A lower bound worked in full for the H₄⁻ ring at 2 Å, (5e, 4o)

The 4 protons lie in order on a regular polygon with the side 2 Å. H is the Coulomb Hamiltonian of 5 electrons in all 4 orbitals of STO-6G, taken as natural orbitals of the lowest ²B₂u.

Orbitals (D2h labels; main atomic weights):
1 (ag): σ; H1/H3 1s 66%, H2/H4 1s 34%
2 (b₁u): nonbonding; H2/H4 1s 100%
3 (b₂u): nonbonding; H1/H3 1s 100%
4 (ag): σ*; H2/H4 1s 66%, H1/H3 1s 34%

With E_pq = Σ_σ a†_pσ a_qσ, and leaving out the constant energy of the nuclei and inner orbitals, H = Σ h_pq E_pq + ½ Σ (pq|rs)(E_pq E_rs − δ_qr E_ps). The integrals below, rounded to whole millihartrees (mEh), define this finite model, whose lower bounds say nothing about the continuum. Those not related to them by permutation symmetry are zero.
h₁₁ = −1282, h₂₂ = −1169, h₃₃ = −1169, h₄₄ = −1074, h₁₄ = −36
(11|11) = 377, (22|22) = 487, (33|33) = 487, (44|44) = 398, (11|22) = 332, (11|33) = 405, (11|44) = 360, (22|33) = 260, (22|44) = 416, (33|44) = 343
(12|12) = 95, (13|13) = 192, (14|14) = 98, (23|23) = 1, (24|24) = 206, (34|34) = 109
(11|14) = −35, (12|24) = 139, (13|34) = −144, (14|22) = 104, (14|33) = −108, (14|44) = 31

Enclose its lowest doublet energy E by a trial state and a certificate short enough to check.

Energy bounds are rounded outwards (lower ones down, upper ones up), and floors on eigenvalues and the certificate's constant are rounded down. Gaps come from the printed energies.

The determinant Φ with occupations |2120⟩ has E₀ = 2h₁₁ + h₂₂ + 2h₃₃ + (11|11) + (33|33) + 2(11|22) + 4(11|33) + 2(22|33) − (12|12) − 2(13|13) − (23|23) = −2883. These orthogonal functions have its spin:
E₂₁E₄₂Φ, with squared norm 2 and coupling to Φ −h₁₄ − (11|14) + 2(12|24) + (13|34) − (14|22) − 2(14|33) = 317
E₄₃²Φ/2, with coupling to Φ (34|34) = 109, lies −2h₃₃ + 2h₄₄ − (33|33) + (44|44) − 4(11|33) + 4(11|44) − 2(22|33) + 2(22|44) + 2(13|13) − 2(14|14) + (23|23) − (24|24) = 216 above it
E₄₁²Φ/2, with coupling to Φ (14|14) = 98
On Φ and these, H − E₀ has the lower triangle [0; 317, 544; 109, −144, 216; 98, −166, 192, 412]. The coefficients 1, −0.43, −0.34, −0.17 give E ≤ −2883 − 286.7776/1.5143 ≤ −3072.37. Full CI, which is numerically exact, gives E ≤ −3100.522, so the correlation energy E₀ − E is 217.522 mEh.

On 5 electrons, H is a sum over pairs of K = (h + h′)/4 + v, where h and h′ act on the pair's two electrons and v is their repulsion. A doublet has on average 4 singlet and 6 triplet pairs. Each costs at least K's lowest eigenvalue for its spin (the D condition). The normalized pair 11 has 2×(−1282)/4 + 377 = −264.0, and 12 has (−1282 − 1169)/4 + 332 ± 95. Here are K's blocks, as rounded lower triangles, each with a floor on its eigenvalues that was proved by exact elimination.
Singlet 11, 14, 22, 33, 44: [−264.0; −62.2, −131.0; 95.0, 196.6, −97.5; 192.0, −203.6, 1.0, −97.5; 98.0, 31.1, 206.0, 109.0, −139.0] ≥ −416.3
Singlet 12, 24: [−185.8; 234.0, 61.3] ≥ −326.9
Singlet 13, 34: [−15.8; −261.0, −108.8] ≥ −327.5
Singlet 23: −323.5
Triplet 12, 24: [−375.8; 44.0, −350.8] ≥ −409.1
Triplet 13, 34: [−399.8; −27.0, −326.8] ≥ −408.8
Triplet 14: −327.0
Triplet 23: −325.5
So E ≥ −4×416.3 − 6×409.1 = −4119.8, a gap of 469% of the correlation energy.

Holes give the Q condition. The full shell has the Fock elements F₁₁ = −1282 + 377 + 2×332 − 95 + 2×405 − 192 + 2×360 − 98 = 904, F₂₂ = −1169 + 487 + 2×332 − 95 + 2×260 − 1 + 2×416 − 206 = 1032, F₃₃ = −1169 + 487 + 2×405 − 192 + 2×260 − 1 + 2×343 − 109 = 1032, F₄₄ = −1074 + 398 + 2×360 − 98 + 2×416 − 206 + 2×343 − 109 = 1149 and F₁₄ = −43, and the energy tr(h + F) = −577. Its 3 holes have −F for h and the same repulsion, and form 1.5 singlet and 1.5 triplet pairs.
Singlet 11, 14, 22, 33, 44: [−527.0; −19.1, −568.5; 95.0, 196.6, −545.0; 192.0, −203.6, 1.0, −545.0; 98.0, 74.2, 206.0, 109.0, −751.0] ≥ −907.2
Singlet 12, 24: [−541.0; 264.5, −468.5] ≥ −771.8
Singlet 13, 34: [−371.0; −230.5, −638.5] ≥ −771.3
Singlet 23: −771.0
Triplet 12, 24: [−731.0; 13.5, −880.5] ≥ −881.8
Triplet 13, 34: [−755.0; −57.5, −856.5] ≥ −882.5
Triplet 14: −764.5
Triplet 23: −773.0
So E ≥ −577 − 1.5×907.2 − 1.5×882.5 ≥ −3261.6, a gap of 74%.

Subtracting squares first does better. Let γ_pq = ⟨E_pq⟩ and Γ_pq,rs = Σ_στ ⟨a†_pσ a†_qτ a_sτ a_rσ⟩ = Γ_qp,sr = Γ_rs,pq in a real state, so that ⟨H⟩ = Σ h_pq γ_pq + ½ Σ (pr|qs) Γ_pq,rs. ‖B‖² is ⟨B†B⟩ summed over any spin components, P†_pq = a†_p↑a†_q↓ + a†_q↑a†_p↓ (one term if p = q), and σ_pq = a†_p σ a_q with Pauli's matrices.
s₁ = ‖E₃₄ − 0.66E₁₃ − 0.59E₃₁ + 0.39E₄₃‖² = 0.3481γ₁₁ + 0.5877γ₃₃ + γ₄₄ − 1.18γ₁₄ + 0.7837Γ₁₃,₃₁ + 1.1521Γ₃₄,₄₃ + 0.7788Γ₁₁,₃₃ − 1.6948Γ₁₃,₃₄ − 1.7802Γ₁₄,₃₃ + 0.78Γ₃₃,₄₄
s₂ = ‖P†₂₄ + 0.84P†₁₂‖² = 3.4112 − 0.7056γ₁₁ − 1.7056γ₂₂ − γ₄₄ − 1.68γ₁₄ + 0.7056Γ₁₂,₁₂ + 0.7056Γ₁₂,₂₁ + Γ₂₄,₂₄ + Γ₂₄,₄₂ + 1.68Γ₁₂,₂₄ + 1.68Γ₁₂,₄₂
s₃ = ‖P†₁₃ − 0.57P†₃₄‖² = 2.6498 − γ₁₁ − 1.3249γ₃₃ − 0.3249γ₄₄ + 1.14γ₁₄ + Γ₁₃,₁₃ + Γ₁₃,₃₁ + 0.3249Γ₃₄,₃₄ + 0.3249Γ₃₄,₄₃ − 1.14Γ₁₃,₃₄ − 1.14Γ₁₃,₄₃
s₄ = ‖P†₂₂ + 0.65P†₁₄ + 0.49P†₄₄‖² = 2.0851 − 0.4225γ₁₁ − γ₂₂ − 0.6626γ₄₄ − 0.637γ₁₄ + 0.4225Γ₁₄,₁₄ + 0.4225Γ₁₄,₄₁ + 0.5Γ₂₂,₂₂ + 0.12005Γ₄₄,₄₄ + 1.3Γ₁₄,₂₂ + 0.637Γ₁₄,₄₄ + 0.49Γ₂₂,₄₄
s₅ = ‖P†₁₁ + 0.91P†₃₃ + 0.36P†₄₄‖² = 1.9577 − γ₁₁ − 0.8281γ₃₃ − 0.1296γ₄₄ + 0.5Γ₁₁,₁₁ + 0.41405Γ₃₃,₃₃ + 0.0648Γ₄₄,₄₄ + 0.91Γ₁₁,₃₃ + 0.36Γ₁₁,₄₄ + 0.3276Γ₃₃,₄₄
s₆ = ‖P†₃₃ − 0.76P†₁₄ − 0.07P†₂₂‖² = 2.1601 − 0.5776γ₁₁ − 0.0049γ₂₂ − γ₃₃ − 0.5776γ₄₄ + 0.5776Γ₁₄,₁₄ + 0.5776Γ₁₄,₄₁ + 0.00245Γ₂₂,₂₂ + 0.5Γ₃₃,₃₃ + 0.1064Γ₁₄,₂₂ − 1.52Γ₁₄,₃₃ − 0.07Γ₂₂,₃₃
s₇ = ‖P†₂₂ + 0.92P†₁₁ + 0.39P†₄₄‖² = 1.9985 − 0.8464γ₁₁ − γ₂₂ − 0.1521γ₄₄ + 0.4232Γ₁₁,₁₁ + 0.5Γ₂₂,₂₂ + 0.07605Γ₄₄,₄₄ + 0.92Γ₁₁,₂₂ + 0.3588Γ₁₁,₄₄ + 0.39Γ₂₂,₄₄
s₈ = ‖E₂₄ + 0.61E₄₂ + 0.49E₁₂ + 0.1E₂₁‖² = 0.01γ₁₁ + 0.6122γ₂₂ + γ₄₄ + 0.2γ₁₄ + 0.2501Γ₁₂,₂₁ + 1.3721Γ₂₄,₄₂ + 0.098Γ₁₁,₂₂ + 0.7978Γ₁₂,₂₄ + 1.102Γ₁₄,₂₂ + 1.22Γ₂₂,₄₄
s₉ = ‖σ₁₄ + 0.39σ₁₁‖² = 0.4563γ₁₁ + 3γ₄₄ + 2.34γ₁₄ − 0.4563Γ₁₁,₁₁ − 2Γ₁₄,₁₄ − Γ₁₄,₄₁ − 2.34Γ₁₁,₁₄
s₁₀ = ‖σ₁₁ − 0.39σ₁₄‖² = 3γ₁₁ + 0.4563γ₄₄ − 2.34γ₁₄ − 3Γ₁₁,₁₁ − 0.3042Γ₁₄,₁₄ − 0.1521Γ₁₄,₄₁ + 2.34Γ₁₁,₁₄

In ⟨H⟩ − 55s₁ − 137.5s₂ − 164.2s₃ − 164s₄ − 159s₅ − 118s₆ − 91s₇ − 60s₈ − 26.5s₉ − 8.8s₁₀, these coefficients change:
constant: −3.4112×137.5 − 2.6498×164.2 − 2.0851×164 − 1.9577×159 − 2.1601×118 − 1.9985×91 ≥ −1994.13
γ₁₁: −1282 − 0.3481×55 + 0.7056×137.5 + 164.2 + 0.4225×164 + 159 + 0.5776×118 + 0.8464×91 − 0.01×60 − 0.4563×26.5 − 3×8.8 ≈ −705.55
γ₂₂: −1169 + 1.7056×137.5 + 164 + 0.0049×118 + 91 − 0.6122×60 ≈ −715.63
γ₃₃: −1169 − 0.5877×55 + 1.3249×164.2 + 0.8281×159 + 118 ≈ −734.11
γ₄₄: −1074 − 55 + 137.5 + 0.3249×164.2 + 0.6626×164 + 0.1296×159 + 0.5776×118 + 0.1521×91 − 60 − 3×26.5 − 0.4563×8.8 ≈ −870.4
γ₁₄: −72 + 1.18×55 + 1.68×137.5 − 1.14×164.2 + 0.637×164 − 0.2×60 − 2.34×26.5 + 2.34×8.8 ≈ 87.76
Γ₁₁,₁₁: 188.5 − 0.5×159 − 0.4232×91 + 0.4563×26.5 + 3×8.8 ≈ 108.98
Γ₁₂,₁₂: 332 − 0.7056×137.5 = 234.98
Γ₁₂,₂₁: 95 − 0.7056×137.5 − 0.2501×60 ≈ −17.03
Γ₁₃,₁₃: 405 − 164.2 = 240.8
Γ₁₃,₃₁: 192 − 0.7837×55 − 164.2 ≈ −15.3
Γ₁₄,₁₄: 360 − 0.4225×164 − 0.5776×118 + 2×26.5 + 0.3042×8.8 ≈ 278.23
Γ₁₄,₄₁: 98 − 0.4225×164 − 0.5776×118 + 26.5 + 0.1521×8.8 ≈ −11.61
Γ₂₂,₂₂: 243.5 − 0.5×164 − 0.00245×118 − 0.5×91 ≈ 115.71
Γ₂₄,₂₄: 416 − 137.5 = 278.5
Γ₂₄,₄₂: 206 − 137.5 − 1.3721×60 ≈ −13.83
Γ₃₃,₃₃: 243.5 − 0.41405×159 − 0.5×118 ≈ 118.67
Γ₃₄,₃₄: 343 − 0.3249×164.2 ≈ 289.65
Γ₃₄,₄₃: 109 − 1.1521×55 − 0.3249×164.2 ≈ −7.71
Γ₄₄,₄₄: 199 − 0.12005×164 − 0.0648×159 − 0.07605×91 ≈ 162.09
Γ₁₁,₁₄: −70 + 2.34×26.5 − 2.34×8.8 ≈ −28.58
Γ₁₁,₂₂: 95 − 0.92×91 − 0.098×60 = 5.4
Γ₁₁,₃₃: 192 − 0.7788×55 − 0.91×159 ≈ 4.48
Γ₁₁,₄₄: 98 − 0.36×159 − 0.3588×91 ≈ 8.11
Γ₁₂,₂₄: 278 − 1.68×137.5 − 0.7978×60 ≈ −0.87
Γ₁₂,₄₂: 208 − 1.68×137.5 = −23
Γ₁₃,₃₄: −288 + 1.6948×55 + 1.14×164.2 ≈ −7.6
Γ₁₃,₄₃: −216 + 1.14×164.2 ≈ −28.81
Γ₁₄,₂₂: 278 − 1.3×164 − 0.1064×118 − 1.102×60 ≈ −13.88
Γ₁₄,₃₃: −288 + 1.7802×55 + 1.52×118 ≈ −10.73
Γ₁₄,₄₄: 62 − 0.637×164 ≈ −42.47
Γ₂₂,₃₃: 1 + 0.07×118 = 9.26
Γ₂₂,₄₄: 206 − 0.49×164 − 0.39×91 − 1.22×60 = 16.95
Γ₃₃,₄₄: 109 − 0.78×55 − 0.3276×159 ≈ 14.01
Sharing each, unrounded, among its equal moments gives new integrals, and a new K.
Singlet 11, 14, 22, 33, 44: [−134.81; −4.70, −127.36; 5.40, −9.81, −126.40; 4.48, −7.59, 9.26, −129.72; 8.11, −14.52, 16.95, 14.01, −111.02] ≥ −137.59
Singlet 12, 24: [−137.34; −0.96, −131.83] ≥ −137.51
Singlet 13, 34: [−134.42; −7.23, −119.19] ≥ −137.31
Singlet 23: at least −101.44
Triplet 12, 24: [−103.29; 0.10, −104.18] ≥ −104.20
Triplet 13, 34: [−103.81; −0.36, −103.76] ≥ −104.15
Triplet 14: at least −104.15
Triplet 23: at least −103.44
So E ≥ −1994.13 − 4×137.59 − 6×104.20 = −3169.69, a gap of 32%, and with the short trial state −3169.69 ≤ E ≤ −3072.37.

What each square buys, with the weights optimized afresh each time:
square | E ≥ with those up to it | E ≥ with all but it
s₁ | −4106 | −3462
s₂ | −3676 | −3438
s₃ | −3581 | −3431
s₄ | −3489 | −3336
s₅ | −3421 | −3450
s₆ | −3403 | −3327
s₇ | −3374 | −3338
s₈ | −3328 | −3324
s₉ | −3263.2 | −3317
s₁₀ | −3168.7 | −3263.2

A semidefinite program over all squares of aa, a†a† and a†a (DQG) certifies −3132.7 (a gap of 15%, in 0.04 s). Adding T1 and T2′, the sums of two squares of cubic operators whose three-electron terms cancel, gives −3108.00 (a gap of 3.4%, in 0.08 s).